A strict-correlation bound on the ground state of three electrons hopping on 7 sites of a square lattice

A finite lattice model has three spin-polarized electrons, at most one per site. The sites are A (0,0), B (1,0), C (2,0), D (0,1), E (1,1), F (2,1), G (1,2):

  A B C
  D E F
    G

The Coulomb pair energy 36/r is rounded to w = 36, 25, 18, 16 at squared distances r² = 1, 2, 4, 5. A trap 7r² around E gives the rounded site energies v = A 14, B 7, C 14, D 7, E 0, F 7, G 7. With n_i counting the particles on site i, the Hamiltonian is Ĥ = T + Σ v_i n_i + W, where W is the total repulsion and T hops with amplitude −t = −15 along the bonds AB, AD, BC, BE, CF, DE, EF, EG. E₀ is its lowest eigenvalue.

Bounds are rounded outwards (lower ones down, upper ones up). Gaps come from the printed numbers.

The pair energies are
   B  C  D  E  F  G
A 36 18 36 25 16 16
B    36 25 36 25 18
C       16 25 36 16
D          36 18 25
E             36 36
F                25

Upper bounds. Without hopping, a best configuration (list of occupied sites) is ACG, with repulsion 18 + 16 + 16 = 50 and site energy 35, so E₀ ≤ 85. A trial vector from diagonalizing 35 states gives E₀ ≤ 31.28, with ⟨n⟩ = A 0.50, B 0.23, C 0.50, D 0.37, E 0.34, F 0.37, G 0.68 (rounding makes them total 2.99). Gaps are relative to the 53.72 that hopping gains.

Lower bounds. For any potential u, Ĥ = (T + Σ (v_i + u_i) n_i) + (W − Σ u_i n_i). The first part describes free fermions, and is at least the sum of its lowest filled levels, which are rounded down here. The second is classical, and is at least its minimum over the 35 configurations.
1. Take u = 0. The filled levels sum to −32.15 − 4.91 − 4.11 = −41.17. The classical minimum is 50, at ACG. So E₀ ≥ 8.83 (gap 42%).
2. Take u = −v, which leaves bare hopping. The filled levels sum to −37.87 − 15.00 − 11.89 = −64.76. The classical minimum is 50 + 35 = 85, at ACG (tied with AFG and CDG). So E₀ ≥ 20.24 (gap 21%).
3. Take the mean field of the trial occupations, Σ_{j≠i} w_ij ⟨n_j⟩, rounded and shifted: u = (5, 28, 5, 17, 33, 17, 0). The filled levels sum to −12.05 + 3.61 + 6.29 = −2.15. The classical minimum is 68 − 62 = 6, at BDF. So E₀ ≥ 3.85 (gap 51%).
4. Maximize over u, which is Kohn–Sham theory with the strictly correlated functional, and round: u = (0, 11, 0, 8.5, 28, 8.5, 8.5). The filled levels sum to −19.16 − 0.27 + 5.98 = −13.45. The classical minimum is 68 − 28 = 40, at ACE (tied with AFG, BDF, BDG, BFG and CDG). So E₀ ≥ 26.55 (gap 8.8%).

Before u is rounded, mixtures of the free ground states and of the classical minima share one density, A 0.52, B 0.33, C 0.52, D 0.38, E 0.37, F 0.38, G 0.49 (uncertified; rounding makes them total 2.99). The determinant of the filled levels is itself a trial state, with energy at most 33.5. The gap of 4.73 has two sources: the trial vector lies 1.33 above step 4's sum of levels and 3.40 above its classical minimum. Eight of the vector's likeliest configurations are
configuration | repulsion W | Σu | W − Σu above its minimum | probability
ACG | 18 + 16 + 16 = 50 | 8.5 | 1.5 | 0.144
AFG | 16 + 16 + 25 = 57 | 17 | 0 | 0.117
CDG | 16 + 16 + 25 = 57 | 17 | 0 | 0.117
ACE | 18 + 25 + 25 = 68 | 28 | 0 | 0.089
DFG | 18 + 25 + 25 = 68 | 25.5 | 2.5 | 0.074
AEF | 25 + 16 + 36 = 77 | 36.5 | 0.5 | 0.050
CDE | 16 + 25 + 36 = 77 | 36.5 | 0.5 | 0.050
BDG | 25 + 18 + 25 = 68 | 28 | 0 | 0.043

Changing the hopping, with u optimized anew and each gap relative to that hopping's gain:
t | E₀ ≥, with u = 0 | E₀ ≥, best u | E₀ ≤ | gap
1 | 63.1 | 82.59 | 83.10 | 27%
2 | 60.8 | 79.52 | 80.50 | 22%
8 | 38.3 | 56.12 | 59.46 | 13%
15 | 8.8 | 26.55 | 31.28 | 8.8%
20 | −12.6 | 5.19 | 10.45 | 7.1%
80 | −271.0 | −253.27 | −246.49 | 2.0%